Bosons with density-assisted hopping on the face-centred cubic lattice at filling 1

Each site of the infinite face-centred cubic lattice holds any number of bosons, n = b†b. A site has 12 neighbours.
H = −Σ_⟨ij⟩ K_ij + Σ u_i, with K_ij = b_i†b_j + (1/3)b_i†(n_i + n_j)b_j + h.c. and u = 30n(n − 1).
Bound e, the lowest energy per site at mean density ⟨n⟩ = 1.

Bounds and percentage ranges are rounded outwards (lower ends down, upper ends up). Gaps and other percentages come from the printed numbers.

Anderson's bound writes H as a sum of overlapping cluster Hamiltonians h, each at least its lowest level. Single bonds need no chemical potential here. Each h conserves N = Σ n, so small N can be diagonalized (levels at or near the minimum are rounded down, to certified floors). For the tail of large N, h is bounded by a sum of one-site floors, since K_ij ≤ κ_i + κ_j with κ = (2/3)n + (2/3)n².
A bond has h = −K₁₂ + (1/12)(u₁ + u₂). On |1, 1⟩, |2, 0⟩ (symmetrized) it is [0, −8/3; −8/3, 5]. For N = 0…2 the lowest levels are 0, −1, −1.1553. For whole n the floor is (11/6)n² − (19/6)n ≥ 2n − 10/3 on each end, so h ≥ 2N − 20/3, which is at least −0.6667 from N = 3 on. So e ≥ 6 × (−1.1553) ≥ −6.932.

For the star of bonds around a site, let h be 0.55u − 8.67n at the centre, plus the mean of 0.45u − 4.78n − 6K over its 12 neighbours. For N = 0…16 the lowest levels are 0, −9.018, −10.147, −11.173, −12.11, −12.963, −13.736, −14.427, −15.036, −15.556, −15.979, −16.29, −16.467, −16.4731, −16.251, −15.806, −15.166, and none is below −14.353 from there to N = 28. For whole n the floor is 12.5n² − 29.17n ≥ 2n − 18.67 on the centre and (19/24)n² − (557/300)n ≥ 2n − 341/75 on each of 12 tips, so h ≥ 2N − 73.23, which is at least −15.23 from N = 29 on. The stars add up to H with u replaced by u − 13.45n, so e ≥ 13.45 − 16.4731 ≥ −3.024.

Trial states bound e from above. The best Gutzwiller product of one-site states that was found has probabilities P(0), P(1), … ≈ 0.124, 0.757, 0.115, 0.004, <0.001, … with |⟨b⟩| = 0.76. From its unrounded amplitudes, on-site energy 7.689 and hopping −10.011 give e ≤ −2.322. Products of clusters of 2 sites, holding 1/12 of the bonds, give −2.337. Those of 3 sites, holding 1/6 of the bonds, give −2.352. Those of 4 sites, holding 1/4 of the bonds, give −2.369.

In the table, a cluster's bonds first have equal weights within a class, each with its share of its ends. Then each u, n and bond gets its own weight. The chemical potential is optimized for every entry. Sectors up to the listed N are certified one by one, on symmetric states, which hold the lowest level by Perron–Frobenius. A 4-clique is four mutually bonded sites, and also counts as two triangles on one bond. Gaps from the reweighted bounds to −2.369 are relative to T = 9.98, the size of the hopping energy in the cluster product.
clusters | sites | N ≤ | states in the largest sector | e ≥ (equal) | e ≥ (reweighted) | gap | seconds
bonds | 2 | 24 | 13 | −6.932 | −6.932 | 46% | 0.05
triangles | 3 | 6 | 7 | −5.423 | −5.423 | 31% | 0.03
4-cliques | 4 | 8 | 15 | −4.662 | −4.662 | 23% | 0.03
two triangles on one bond | 4, 4, 4 | 8 | 55 | −4.709 | −4.663 | 23% | 0.2
stars | 13 | 35 | 62458 | −3.047 | −3.023 | 6.6% | 72

Once averaged over the lattice's symmetries, a state has the same ⟨n⟩, ⟨u⟩ and ⟨K⟩ throughout each class, and reweighting exploits that. The optimum of the equally weighted stars has these uncertified averages:
part | averages | its best share of the class's u or K
α: 1 site of degree 12 | ⟨n⟩ = 1.00, ⟨u⟩ = 7.26 | 0.55
β: 12 sites of degree 1 | ⟨n⟩ = 1.00, ⟨u⟩ = 6.24 | 0.45
12 bonds α–β | ⟨K⟩ = 1.63 | 1.00
After reweighting, ⟨u⟩ = 6.86 on sites and ⟨K⟩ = 1.65 on bonds. Leaving the weights of n or of u unoptimized gives −3.029 or −3.047. With all weights free, also making equivalent sites agree on every P(n) up to n = 4 adds nothing visible. At the reweighted optimum (−3.023) the 13-site cluster has N = 13, and P(n) ≈ 0.111, 0.781, 0.105, 0.003, <0.001, … on a site of degree 12, against 0.123, 0.759, 0.114, 0.004, <0.001, … in the cluster product. Thus −3.023 ≤ e ≤ −2.369, and the Gutzwiller bound is too high by 0.47% to 7.1% of T.

With the hopping scaled by s, using reweighted 4-cliques:
s | e ≥ | Gutzwiller e ≤ | its largest |⟨b⟩|
1/4 | −0.207 | 0.000 | 0
1/2 | −0.956 | 0.000 | 0
3/4 | −2.429 | −0.364 | 0.55
5/4 | −7.514 | −5.180 | 0.85
As e is concave in s, the true hopping energy at s = 1 is at least (−7.514 + 2.369)/0.25 = −20.58 and at most (−2.369 + 0.207)/0.75 < −2.882.